Electron capture from hydrogen (n = 2) into Li²⁺ (n = 5)

An electron in ℝ³ has H = −½Δ − 3/r_A − 1/r_B in atomic units, with A and B fixed R apart. In ξ = (r_A+r_B)/R and η = (r_B−r_A)/R, the level 5fσ of LiH³⁺ has axial angular momentum m = 0, one node in ξ and 3 nodes in η, and 6gσ has one more in η (the names are those of the united atom). How close do their energies E come for 20 ≤ R ≤ 35?

Bounds are rounded outwards (lower ones down, upper ones up). Percentages and the tables' bounds on the gap come from the printed numbers.

A's n = 5 parabolic state with n₁ = 1, n₂ = 3 has E ≈ −9/50 − 1/R − 5/R², and B's n = 2 state with n₂ = 0 has E ≈ −1/8 − 3/R + 9/R² − 18/R³. To order 1/R these uncertified curves meet at 2/(11/200) = 36.4, and with all their terms at 27.6. Their combinations have 3 + 0 = 3 or 4 nodes in η.

With E = −2p²/R², 2r_Ar_B(H−E) is the sum of X = −∂(ξ²−1)∂ + p²(ξ²−1) − 4Rξ on ξ > 1 and Y = −∂(1−η²)∂ + p²(1−η²) − 2Rη on |η| < 1. Both levels use X's second eigenvalue α, with Y's fourth or fifth β. Those never coincide, so 5fσ and 6gσ can't cross. As α + β grows with p and vanishes at a level, the level is above a trial energy exactly when α + β > 0 there. On Laguerre and Legendre series, X and Y are diagonal plus a sum of squares. Dropping the squares beyond a cut gives exact floors under α and β, and zeroing the coefficients beyond it gives ceilings.
At R = 28 and p = 9.333, 5fσ has α ≤ −70.04 and β ≤ 70.01, so α + β ≤ −0.03, and 6gσ has α ≥ −70.05 and β ≥ 70.07, so α + β ≥ 0.02. In Y, 87.10(1−η²) − 56.00η crests at η = −0.32 with the value 96.1, 26.1 above 5fσ's β ≈ 70.0, so the electron has to tunnel from B to A.

At 28, cuts at N Laguerre and L Legendre terms give:
N | L | 5fσ | 6gσ | apart by at least | time
3 | 8 | [−0.512, −0.221] | [−0.330, −0.185] | overlap | 10 ms
3 | 10 | [−0.330, −0.221] | [−0.233, −0.207] | overlap | 10 ms
3 | 12 | [−0.235, −0.221] | [−0.225, −0.219] | overlap | 10 ms
3 | 14 | [−0.2247, −0.2220] | [−0.2244, −0.2217] | overlap | 10 ms
4 | 16 | [−0.222358, −0.222320] | [−0.222121, −0.222086] | 0.000199 | 10 ms
5 | 18 | [−0.222326, −0.222325] | [−0.222092, −0.222091] | 0.000233 | 10 ms

From 20 to 35 the two trade places. The last column has each one's probability (uncertified) of being on B's side of the crest in Y's potential.
R | 5fσ | 6gσ | gap ≤ | on B
20 | [−0.258, −0.257] | [−0.244, −0.243] | 0.015 | 0.96, 0.05
27.7 | [−0.22321, −0.22320] | [−0.22271, −0.22270] | 0.00051 | 0.92, 0.08
27.9 | [−0.22260, −0.22259] | [−0.22232, −0.22231] | 0.00029 | 0.74, 0.26
28 | [−0.2223251, −0.2223250] | [−0.2220914, −0.2220913] | 0.000234 | 0.48, 0.52
28.1 | [−0.22210, −0.22209] | [−0.22183, −0.22182] | 0.00028 | 0.22, 0.78
28.3 | [−0.22172, −0.22171] | [−0.22124, −0.22123] | 0.00049 | 0.05, 0.95
35 | [−0.2127, −0.2126] | [−0.2042, −0.2041] | 0.0086 | <0.01, >0.99

A table says nothing between its rows, but the product RE falls as R grows, by the virial theorem. So on a stretch [x, y] the gap is at least (y × 6gσ's floor at y − x × 5fσ's ceiling at x)/y. For instance,
on [33.7, 35], (33.7×0.2141 − 35×0.2042)/35 ≥ 0.00194;
on [32.7, 33.7], (32.7×0.2152 − 33.7×0.207)/33.7 ≥ 0.00181;
on [31.82, 32.7], (31.82×0.2164 − 32.7×0.2093)/32.7 ≥ 0.00127;
on [28.008, 28.02], (28.008×0.222305 − 28.02×0.222042)/28.02 ≥ 0.000167;
on [27.996, 28.008], (27.996×0.222335 − 28.008×0.222072)/28.008 ≥ 0.000167;
on [27.984, 27.996], (27.984×0.222365 − 27.996×0.222102)/27.996 ≥ 0.000167;
on [20.9, 22.1], (20.9×0.2521 − 22.1×0.236)/22.1 ≥ 0.00241;
on [20, 20.9], (20×0.257 − 20.9×0.24)/20.9 ≥ 0.00593.
63 stretches prove a gap of at least 0.000150, 107 stretches (1.1 s) prove 0.000215, and 206 stretches (2.5 s) prove 0.000230. So the least gap is in [0.000230, 0.000234], which fixes it to 1.7%; its top end is 0.19% of hydrogen's n = 2 binding energy.

The slopes of the two series differ by 2/R² − 28/R³ + 54/R⁴ = 0.00136 at R = 28.0. With that, Landau–Zener theory (no bound) gives even odds of capture in one passage at the radial speed π(0.000234)²/(2 ln 2 × 0.00136) = 9.1×10⁻⁵.